Error bounds on the dipole moment μ_z of formaldehyde oxide

Formaldehyde oxide, H₂COO, has a symmetric H₂C–O unit in the yz plane, with z pointing from C to O, and O′ turned about z by τ from the +y side. It has C–H = 1.09 Å, C–O = 1.26 Å, O–O′ = 1.32 Å, ∠HCO = 117°, ∠COO′ = 120° and τ = 0°. Ĥ is the Coulomb Hamiltonian of 14 electrons (10 more are frozen) in 10 orbitals: 6a′² 7a′² 8a′² 1a″² 9a′² 10a′² 2a″² of Hartree–Fock (RHF) in cc-pVDZ, and the lowest 3 of the 5 virtual combinations closest to the STO-3G space. Its rounded integrals define a finite-basis problem, not the continuum one. Energies are in mEh, with totals counted from E(RHF) = −188.565 Eh. The Fock levels are 6a′ −912 (38% on C), 7a′ −767 (38% on O), 8a′ −711 (30% on O′), 1a″ −670 (65% on O), 9a′ −577 (37% on O), 10a′ −408 (89% on O′), 2a″ −375 (76% on O′), 3a″ 139 (62% on C), 11a′ 467 (50% on O′) and 12a′ 499 (55% on H). Percentages are uncertified weights of orbitals on sets of like atoms and, below, of vectors in excitations i → a of the RHF determinant (only the largest are listed).

ψ is the lowest of 2528 ¹A′ states (in Cs), and A is the dipole moment μ_z, Σqz over all charges q, about the centre of nuclear charge (in D). Operators are projected on these states. Enclose ⟨A⟩ in ψ from the means E, a and standard deviations σ, Δ of Ĥ, A in trial states φ: configuration interaction truncated by excitation rank. A sharp floor under the second level may be used. Bounds are rounded outwards. Widths are taken from the printed bounds; other table entries, intermediate steps and diagnostics use unrounded values.

As an exception, ratios quoted in the text come from the printed numbers. Bounds on sin θ are rounded up, and the worst-case cos θ down.

The one-electron matrix of A has the rounded eigenvalues −4.72, −4.3, −3.71, −1.51, −1.07, −0.16, 4.84, 6.12, 6.3, 7.42, and the frozen electrons add −6.28. Filling the unrounded ones from either end with 7 pairs gives A₋ = −27.6 ≤ A ≤ A₊ = 37.7. Shell by shell, RHF gives −6.280 (frozen electrons) + 2×3.405 (6a′) + 2×2.404 (7a′) + 2×0.694 (8a′) − 2×0.720 (1a″) + 2×1.031 (9a′) − 2×3.790 (10a′) − 2×2.344 (2a″) ≈ −4.92. The determinant's Δ² = 2×2.83² (2a″ → 3a″) + 2×1.85² (9a′ → 11a′) + 2×1.53² (1a″ → 3a″) + 2×0.903² (8a′ → 11a′) + 2×0.652² (10a′ → 12a′) + 2×0.598² (7a′ → 11a′) + … ≈ 5.60², and its σ² = 307² is 16% 1a″² → 3a″², 8.4% 2a″² → 3a″² and 5.2% 1a″ 2a″ → 3a″². The second ¹A′ level (72% 2a″ → 3a″), rounded down, is β = 155. A verified Cholesky factorization of Ĥ − β plus a rank-one term proves that only ψ lies below it (this step needs the whole matrix, and is not timed below).

Write ψ = φ cos θ + χ sin θ, with χ ⊥ φ. Any admixture of levels above β adds to the spread of φ's energy, so (Temple, Eckart) tan θ ≤ σ/(β − E), which for CISD is 106.1/(155 + 75.7): at worst, sin θ = 0.418 and cos θ = 0.9084. If B ⪰ 0 has mean b in φ, Cauchy–Schwarz gives ⟨B⟩ ≥ ⟨ψ|B|φ⟩²/b ≥ (b cos θ − Δ sin θ)²/b for a positive bracket (Weinhold). Here a = −3.90 and Δ = 4.894. For B = A + 27.6 the bracket is 23.70×0.9084 − 4.894×0.418 = 19.48, so ⟨A⟩ ≥ −27.6 + 19.48²/23.70 ≈ −11.6. For B = 37.7 − A the bracket is 41.60×0.9084 − 4.894×0.418 = 35.74, so ⟨A⟩ ≤ 37.7 − 35.74²/41.60 ≈ 7.0.

The same steps for each trial state, with the milliseconds taken to find it, give:
φ | dimension | ms | E | σ | a | Δ | sin θ ≤ | lower | upper
RHF | 1 | <0.1 | 0.0 | 307 | −4.92 | 5.60 | 0.893 | −26.5 | 33.0
CISD | 136 | 2 | −75.7 | 106 | −3.90 | 4.89 | 0.418 | −11.6 | 7.0
CISDT | 604 | 19 | −79.1 | 71.3 | −3.87 | 4.78 | 0.292 | −8.5 | 2.3
CISDTQ | 1528 | 350 | −81.0 | 14.2 | −3.84 | 4.75 | 0.0600 | −4.5 | −3.1
CISDTQ5 | 2268 | 1700 | −81.1 | 5.34 | −3.84 | 4.75 | 0.0227 | −4.07 | −3.60

The RHF value, −4.921, is first excluded by CISDTQ, and CISDTQ5 proves that correlation in this space raises ⟨A⟩ by 0.85 to 1.33 D. ⟨A⟩ is negative, as CISDTQ is the first to prove. The width at CISDTQ5 is 44% of 1.08, the distance from RHF's −4.92 to the uncertified true −3.84.

Diagonalization (uncertified) gives E₀ = −81.09 and ⟨A⟩ = −3.838, and locates the slack. For some of the trial states, the table compares the bound on sin θ that an exact E₀ would allow with the true value, and then shows what the error χ is made of and how much it changes ⟨A⟩:
φ | E − E₀ | Eckart's √((E − E₀)/(β − E₀)) | true sin θ | χ | cosine of χ and (A − a)φ | linear term, sin 2θ ⟨χ, Aφ⟩ | ⟨A⟩ − a
CISD | 5.4 | 0.16 | 0.063 | 53% triples | 0.068 | 0.042 | 0.058
CISDT | 2.0 | 0.092 | 0.030 | 90% quadruples | 0.089 | 0.025 | 0.028
CISDTQ | 0.055 | 0.016 | 0.0040 | 85% 5-fold excitations | 0.0055 | 0.00021 | 0.00035
CISDTQ5 | 0.0067 | 0.0054 | 0.0013 | 99% 6-fold excitations | 0.0080 | 9.7×10⁻⁵ | 0.00011

At CISDT, the bound on sin θ is 9.7 times the truth: it allows for an error only 236 above E₀, while the root-mean-square excitation is 2410. For CISDT, (A − a)φ is 91% singles and χ mainly quadruples, and taking the two as parallel overstates the linear term 11-fold.

With CISDTQ5's sin θ ≤ 0.0227, other observables are bounded too:
observable | range | RHF | a | Δ | lower | upper
quadrupole moment Θ_xx, ½Σq(3x² − r²) over all charges q, about the centre of nuclear charge (in ea₀²) | [−12.2, 14.9] | −0.71 | −0.60 | 3.25 | −0.76 | −0.44
occupation of 3a″, the number of electrons in that orbital | [0, 2] | 0 | 0.139 | 0.474 | 0.118 | 0.162

Varying O–O′, with new orbitals, CISDTQ5 gives:
O–O′ | β − E | σ | sin θ ≤ | range | a | Δ | lower | upper
1.10 Å | 342 | 7.31 | 0.0214 | [−19, 44.5] | −2.52 | 4.75 | −2.73 | −2.29
1.32 Å | 236 | 5.34 | 0.0227 | [−27.6, 37.7] | −3.84 | 4.75 | −4.07 | −3.60
1.50 Å | 173 | 6.76 | 0.0390 | [−31.2, 37] | −4.35 | 4.63 | −4.75 | −3.92
1.80 Å | 67 | 9.43 | 0.139 | [−34, 39] | −4.0 | 4.38 | −5.8 | −2.0
2.10 Å | 24 | 15.0 | 0.525 | [−35.8, 41.7] | −3.3 | 3.91 | −15.6 | 12.6